Thermal magnetization of the spin-½ transverse-field Ising ferromagnet on the square-centred square–octagon lattice at T = 8

The infinite square-centred square–octagon lattice has sites A to E in each cell (x,y). The bonds are A–B, A–C, A–D, A–E(0,−1), B–C, B–D(−1,0), B–E, C–D, C–E, D–E and their translates, where a bare letter means cell 0. Each site has Pauli matrices X, Y, Z, and H is the sum of −XᵢXⱼ over bonds and −2 Zᵢ over sites. Bound ⟨Z₁⟩, where spin 1 is on A, in any equilibrium state at temperature T = 8 that has all of H's symmetries.

Bounds are rounded outwards (lower ones down, upper ones up), unless marked "about". Gaps come from the printed numbers.

In equilibrium no local operator a can lower the free energy, which gives the energy–entropy balance ⟨a†[H,a]⟩/T ≥ ⟨a†a⟩ ln(⟨a†a⟩/⟨aa†⟩). The right side is convex, and so at least its tangent (1 + t)⟨a†a⟩ − c⟨aa†⟩ whenever c ≥ eᵗ.

Number the nearby sites 2 = B, 3 = C, 4 = D, 5 = E(0,−1), 6 = D(−1,0), 7 = E. Then [H, X₁] = −4iY₁ and [H, Z₁] = 2iY₁X₂ + 2iY₁X₃ + 2iY₁X₄ + 2iY₁X₅, and so on. Symmetry, with complex conjugation, reduces the averages needed below to m₁ = ⟨Z₁⟩, m₂ = ⟨X₁X₂⟩, m₃ = ⟨X₁X₃⟩ and m₄ = ⟨X₁X₅⟩. Each inequality is scaled to whole numbers.

For a lower bound:
a = X₂ + iY₂ has ⟨a†a⟩ = 2 − 2m₁, ⟨aa†⟩ = 2 + 2m₁ and ⟨a†[H,a]⟩ = −8 + 8m₁ + 4m₂ + 2m₃ + 2m₄, and with t = 0, c = 1 gives −4 + 20m₁ + 2m₂ + m₃ + m₄ ≥ 0.
As no m exceeds 1 in size, m₁ ≥ 0.

For an upper bound:
a = X₂ − iY₂ has ⟨a†a⟩ = 2 + 2m₁, ⟨aa†⟩ = 2 − 2m₁ and ⟨a†[H,a]⟩ = 8 + 8m₁ + 4m₂ + 2m₃ + 2m₄, and with t = 1, c = 11/4 gives 10 − 34m₁ + 2m₂ + m₃ + m₄ ≥ 0.
As no m exceeds 1 in size, m₁ ≤ 7/17, about 0.412.

Imposing this for every a on k connected sites, at 12 equally spaced t up to ±0.6875, with stationarity and positive density matrices on k + 1 sites, is a semidefinite program. Gaps are relative to the last interval's midpoint, 0.238.
k | shapes of k sites | unknown averages | m₁ ≥ | m₁ ≤ | gap | time
1 | 2 | 11 | 0.126 | 0.361 | 99% | 0.1 s
2 | 3 | 49 | 0.201 | 0.268 | 28% | 0.4 s
3 | 5 | 325 | 0.212 | 0.263 | 21% | 8 s

At k = 3, the range is [−0.937, 0.882] without the balance inequalities, [0.212, 0.500] with only the negative t, [0.175, 0.263] with only the positive t, and [0.211, 0.264] with four t up to ±0.5625. Leaving out stationarity gives [0.207, 0.266]. At other temperatures, with the t spaced to suit, it is [0.060, 0.064] at T = 32, [0.117, 0.130] at T = 16, [0.331, 0.493] at T = 4 and [0.428, 0.745] at T = 2.